Quantum free energy of scalar vibrations on the bilayer square lattice with two types of bond at T = 1/8

The infinite bilayer square lattice has sites A and B in each cell (r₁,r₂). With a bare letter meaning cell 0, the bonds of type 1 are the translates of A–A(1,0), A–A(0,1) and A–B; those of type 2 are the translates of B–B(1,0) and B–B(0,1). Each site has one displacement u, with mass 2 on A and 1 on B. Bonds have energy ½κ(u − u′)², with κ = 2 on type 1 and 1 on type 2. With ħ and Boltzmann's constant 1, bound W, the excess of the quantum over the classical free energy per mode.

Bounds are rounded outwards (lower ones down, upper ones up), and the gaps between them come from the printed numbers.

W is the mean of g = T ln(sinh y/y), y = 4√x, over the eigenvalues x = ω² of D, the matrix of force constants with each row divided by the mass of its site. As a sum of T ln(1 + x/ν²) over Matsubara frequencies ν, g(x) has derivatives of alternating sign. The absolute entries of D map the site weights (1, 2) to (11, 22), at most 11 times as much, so x ≤ 11.

Site A has four springs of 2 to mass 2 and one spring of 2 to mass 1, so Dᵢᵢ = 5 and (D²)ᵢᵢ = 5² + 4×1 + 2 = 31.
Site B has one spring of 2 to mass 2 and four springs of 1 to mass 1, so Dᵢᵢ = 6 and (D²)ᵢᵢ = 6² + 2 + 4×1 = 42.

For k = 0, 1, …, the moments mₖ = ⟨xᵏ⟩ begin 1, 11/2, 73/2, 539/2, 4289/2, 36091/2, 317065/2, 2881351/2. The means of (11 − x)xᵏ begin 11/2, 24, 132, 820, 5544, 39968.

A Gauss, Radau or Lobatto rule replaces the spectrum by a few weighted nodes with the same moments up to order K, fixing none, one or both ends of x's range as nodes. The others are the roots of a polynomial that is orthogonal under the weight which vanishes at those ends. The rule integrates a Hermite interpolant of g, whose remainder has one sign, so rules with a node at 0 give lower bounds and the others upper bounds.
K = 1: Lobatto gives (1/2) g(0) + (1/2) g(11), so W ≥ 0.624.
   Gauss gives g(11/2), so W ≤ 0.807.
K = 2: Radau gives (25/146) g(0) + (121/146) g(73/11), so W ≥ 0.754.
   Radau gives (121/146) g(48/11) + (25/146) g(11) ≈ 0.574 + 0.214, so W ≤ 0.788.
K = 3: Lobatto gives (25/242) g(0) + (96/121) g(11/2) + (25/242) g(11) ≈ 0 + 0.6396 + 0.1290, so W ≥ 0.768.
   Gauss, from the roots of x² − 11x + 24, gives (1/2) g(3) + (1/2) g(8) ≈ 0.269 + 0.512, so W ≤ 0.781.
K = 4: Radau, from the roots of 75x² − 979x + 2822, gives (175/2822) g(0) + 0.60847 g(4.2972) + 0.32952 g(8.7562) ≈ 0 + 0.41706 + 0.35720, so W ≥ 0.7742.
   Radau, from the roots of 75x² − 671x + 1128, gives 0.3295 g(2.244) + 0.60847 g(6.7028) + (175/2822) g(11) ≈ 0.14450 + 0.55715 + 0.07742, so W ≤ 0.7791.
K = 5: Lobatto, from the roots of 3x² − 33x + 79, gives (7/158) g(0) + 0.4557 g((33 − √141)/6) + 0.4557 g((33 + √141)/6) + (7/158) g(11) ≈ 0 + 0.2732 + 0.4474 + 0.0553, so W ≥ 0.7759.
   Gauss, from the roots of 50x³ − 825x² + 3777x − 4136, gives (625/3042) g(8/5) + (896/1521) g(11/2) + (625/3042) g(47/5) ≈ 0.0705 + 0.4749 + 0.2328, so W ≤ 0.7782.
K = 6: Radau, from the roots of 3619x³ − 68793x² + 391897x − 640995, gives 0.03305 g(0) + 0.3214 g(2.840) + 0.5055 g(6.356) + 0.1400 g(9.813) ≈ 0 + 0.1663 + 0.4474 + 0.1629, so W ≥ 0.7766.
   Radau, from the roots of 3619x³ − 50634x² + 192148x − 162808, gives 0.1400 g(1.187) + 0.505507 g(4.64358) + 0.32141 g(8.1604) + 0.03305 g(11) ≈ 0.0384 + 0.3647 + 0.3334 + 0.0413, so W ≤ 0.7778.

Gaps are relative to the last row's midpoint, W ≈ 0.777, and some odd K are skipped.
K | W ≥ | W ≤ | gap/W
6 | 0.7766 | 0.7778 | 0.15%
7 | 0.77696 | 0.77755 | 0.076%
8 | 0.77715 | 0.77746 | 0.040%
10 | 0.777280 | 0.777371 | 0.012%
12 | 0.777315 | 0.777345 | 0.0039%
14 | 0.7773270 | 0.7773365 | 0.0012%
16 | 0.7773305 | 0.7773338 | 0.00042%
18 | 0.7773317 | 0.7773329 | 0.00015%
19 | 0.77733194 | 0.77733260 | 8.5×10⁻⁵%
These rules and 20 exact moments took 0.1 s. The Wigner–Kirkwood series begins 11/6 − 292/45 + 19712/405 − 2195968/4725 ≈ −420.7, with growing terms. At K = 8, knowing only x ≤ 22 gives W ≤ 0.77751, and having no ceiling W ≤ 0.77755, which multiply the gap by 1.2 and 1.3.

Doubling the mass of every B changes the moments to 1, 4, 41/2, 245/2, 6497/8, …, and K = 19 then gives 0.62482028 ≤ W′ ≤ 0.62482068. The reduced isotopic partition-function ratio r per B has ln r = 2(W − W′)/T, so 2.440180 ≤ ln r ≤ 2.440198, where Bigeleisen and Mayer's first-order formula gives 8.00.